Critical couplings of the finite-range well 1 − r³ in two dimensions, from Birman–Schwinger traces

In the continuum in two dimensions, H = −∇² − g v(r) (ħ = 1, mass ½), with v(r) = 1 − r³ for r < 1 and v = 0 beyond. Bound states with |m| = 1 appear at couplings g₁ < g₂ < …. Bound the first two from the sums Tₙ = Σⱼ gⱼ⁻ⁿ, then repeat for |m| = 2 and for |m| = 3.

Bounds are rounded outwards (lower ones down, upper ones up). Percentages come from the printed numbers.

At zero energy the radial function is r f, with f″ + 3f′/r = −g v f and f(0) = 1. It joins 1/r at r = 1 when the Jost function D(g) = f(1) + f′(1)/2 vanishes. In f = Σ(−g)ⁿfₙ, with f₀ = 1, the step from v fₙ to fₙ₊₁ turns r^p into r^(p+2)/((p + 2)(p + 4)). With D = Σ(−g)ⁿdₙ, so that dₙ₊₁ = ∫₀¹ r v fₙ dr/2:

v f₀ = 1 − r³
f₁ = r²/8 − r⁵/35
d₁ = 1/4 − 1/10 = 3/20 = 0.15
v f₁ = r²/8 − 43r⁵/280 + r⁸/35
f₂ = r⁴/192 − 43r⁷/17640 + r¹⁰/4200
d₂ = 1/64 − 43/3920 + 1/700 = 477/78400 ≈ 0.006084184
v f₂ = r⁴/192 − 1079r⁷/141120 + 59r¹⁰/22050 − r¹³/4200
f₃ = r⁶/9216 − 1079r⁹/13970880 + 59r¹²/3704400 − r¹⁵/1071000
d₃ = 1/2304 − 1079/2540160 + 59/529200 − 1/126000 = 14327/127008000 ≈ 0.0001128039
d₄ ≈ 1.193551×10⁻⁶, d₅ ≈ 8.153707×10⁻⁹, d₆ ≈ 3.891095×10⁻¹¹

Decimals are shown rounded, and later steps use unrounded values. D is the determinant Π(1 − g/gⱼ) of a positive kernel, so T₁ = d₁, T₂ = d₁T₁ − 2d₂, and so on by Newton's identities:

T₂ = 9/400 − 477/39200 = 81/7840 ≈ 0.01033163
T₃ = 243/156800 − 1431/1568000 + 14327/42336000 = 59/60480 ≈ 0.0009755291
T₄ ≈ 0.000146329365 − 0.000062859551 + 0.000016920588 − 4.774203×10⁻⁶ ≈ 0.00009561620
T₅ ≈ 9.434316×10⁻⁶, T₆ ≈ 9.321027×10⁻⁷

Positivity means Tₙ^(−1/n) < g₁ < Tₙ₋₁/Tₙ. By Bonferroni's inequalities, the first zero of D cut off at order n is a lower bound for odd n and an upper one for even n. A validated node count gives 10.1180326 < g₁ < 10.1180327, and brackets give each printed bound's relative error, from the middle of that interval.

n | Tₙ^(−1/n) | Tₙ₋₁/Tₙ | zero at order n
1 | 6.6 (35%) | none | 6.6 (35%)
2 | 9.83 (2.8%) | 14.6 (44%) | none
3 | 10.082 (0.36%) | 10.60 (4.8%) | 9.92 (2.0%)
4 | 10.1127 (0.053%) | 10.203 (0.84%) | 10.133 (0.15%)
5 | 10.11714 (0.0088%) | 10.135 (0.17%) | 10.11732 (0.0070%)
6 | 10.11787 (0.0016%) | 10.1216 (0.035%) | 10.118059 (0.00026%)

Four traces also define a 2×2 Ritz problem, (T₁ − gT₂)(T₃ − gT₄) = (T₂ − gT₃)², or g² − 117.7327g + 1093.121 = 0. Its roots G₁ ≈ 10.16187 and G₂ ≈ 107.57 give g₁ ≤ 10.162, 1.9 times closer than T₃/T₄, and g₂ ≤ 107.6. Taking G₂⁻⁴ ≈ 7.47×10⁻⁹ out of T₄ raises that trace's bound from 10.11270 to g₁ ≥ 10.11289, which removes 3.6% of its error. Taking G₁⁻² ≈ 0.0096840 out of T₂ gives g₂ ≥ 39.2, which is 18% below the node count's g₂ ≈ 47.613.

For |m| = 2, the divisor is (p + 2)(p + 6) and D = f(1) + f′(1)/4:
v f₀ = 1 − r³
f₁ = r²/12 − r⁵/45
d₁ = 1/8 − 1/20 = 3/40 = 0.075
v f₁ = r²/12 − 19r⁵/180 + r⁸/45
f₂ = r⁴/384 − 19r⁷/13860 + r¹⁰/6300
d₂ = 1/192 − 19/5040 + 1/1800 = 67/33600 ≈ 0.001994048
v f₂ = r⁴/384 − 1763r⁷/443520 + 53r¹⁰/34650 − r¹³/6300
f₃ = r⁶/23040 − 1763r⁹/51891840 + 53r¹²/6652800 − r¹⁵/1795500
d₃ = 1/9216 − 1763/15966720 + 53/1663200 − 1/378000 = 21803/798336000 ≈ 0.00002731056
d₄ ≈ 2.283259×10⁻⁷
T₂ = 9/1600 − 67/16800 = 11/6720 ≈ 0.001636905
T₃ = 11/89600 − 67/448000 + 21803/266112000 = 587/10644480 ≈ 0.00005514595
T₄ ≈ 4.13594652×10⁻⁶ − 3.26406604×10⁻⁶ + 2.04829170×10⁻⁶ − 9.1330370×10⁻⁷ ≈ 2.006868×10⁻⁶
Then g² − 246.9356g + 5969.797 = 0, so 26.570 ≤ g₁ ≤ 27.17 and, from T₂, 59.5 ≤ g₂ ≤ 220.

For |m| = 3, the divisor is (p + 2)(p + 8) and D = f(1) + f′(1)/6:
v f₀ = 1 − r³
f₁ = r²/16 − r⁵/55
d₁ = 1/12 − 1/30 = 1/20 = 0.05
v f₁ = r²/16 − 71r⁵/880 + r⁸/55
f₂ = r⁴/640 − 71r⁷/80080 + r¹⁰/8800
d₂ = 1/384 − 71/36960 + 1/3300 = 243/246400 ≈ 0.0009862013
v f₂ = r⁴/640 − 1569r⁷/640640 + 801r¹⁰/800800 − r¹³/8800
f₃ = r⁶/46080 − 523r⁹/28828800 + 89r¹²/19219200 − r¹⁵/2772000
d₃ = 1/23040 − 523/11531520 + 89/6406400 − 1/792000 = 6157/576576000 ≈ 0.00001067856
d₄ ≈ 7.360014×10⁻⁸
T₂ = 1/400 − 243/123200 = 13/24640 ≈ 0.0005275974
T₃ = 13/492800 − 243/4928000 + 6157/192192000 = 1/109824 ≈ 9.105478×10⁻⁶
T₄ ≈ 4.5527389×10⁻⁷ − 5.2031724×10⁻⁷ + 5.3392788×10⁻⁷ − 2.9440055×10⁻⁷ ≈ 1.744840×10⁻⁷
Then g² − (6102096/14239)g + 19340.10 = 0, so 48.93 ≤ g₁ ≤ 51.3 and, from T₃, 84 ≤ g₂ ≤ 378.

In these two cases node counts give g₁ ≈ 26.662 and 49.373, and g₂ ≈ 78.681 and 115.72, so g₂/g₁ goes from 4.71 to 2.95 and 2.34. Bargmann's 1/T₁ now falls short of g₁ by 50% and 59%, and T₂^(−1/2) by 7.3% and 12%. These intervals don't order the second |m| = 1 level and the first |m| = 3 level, which the node count puts at g ≈ 47.613 and 49.373.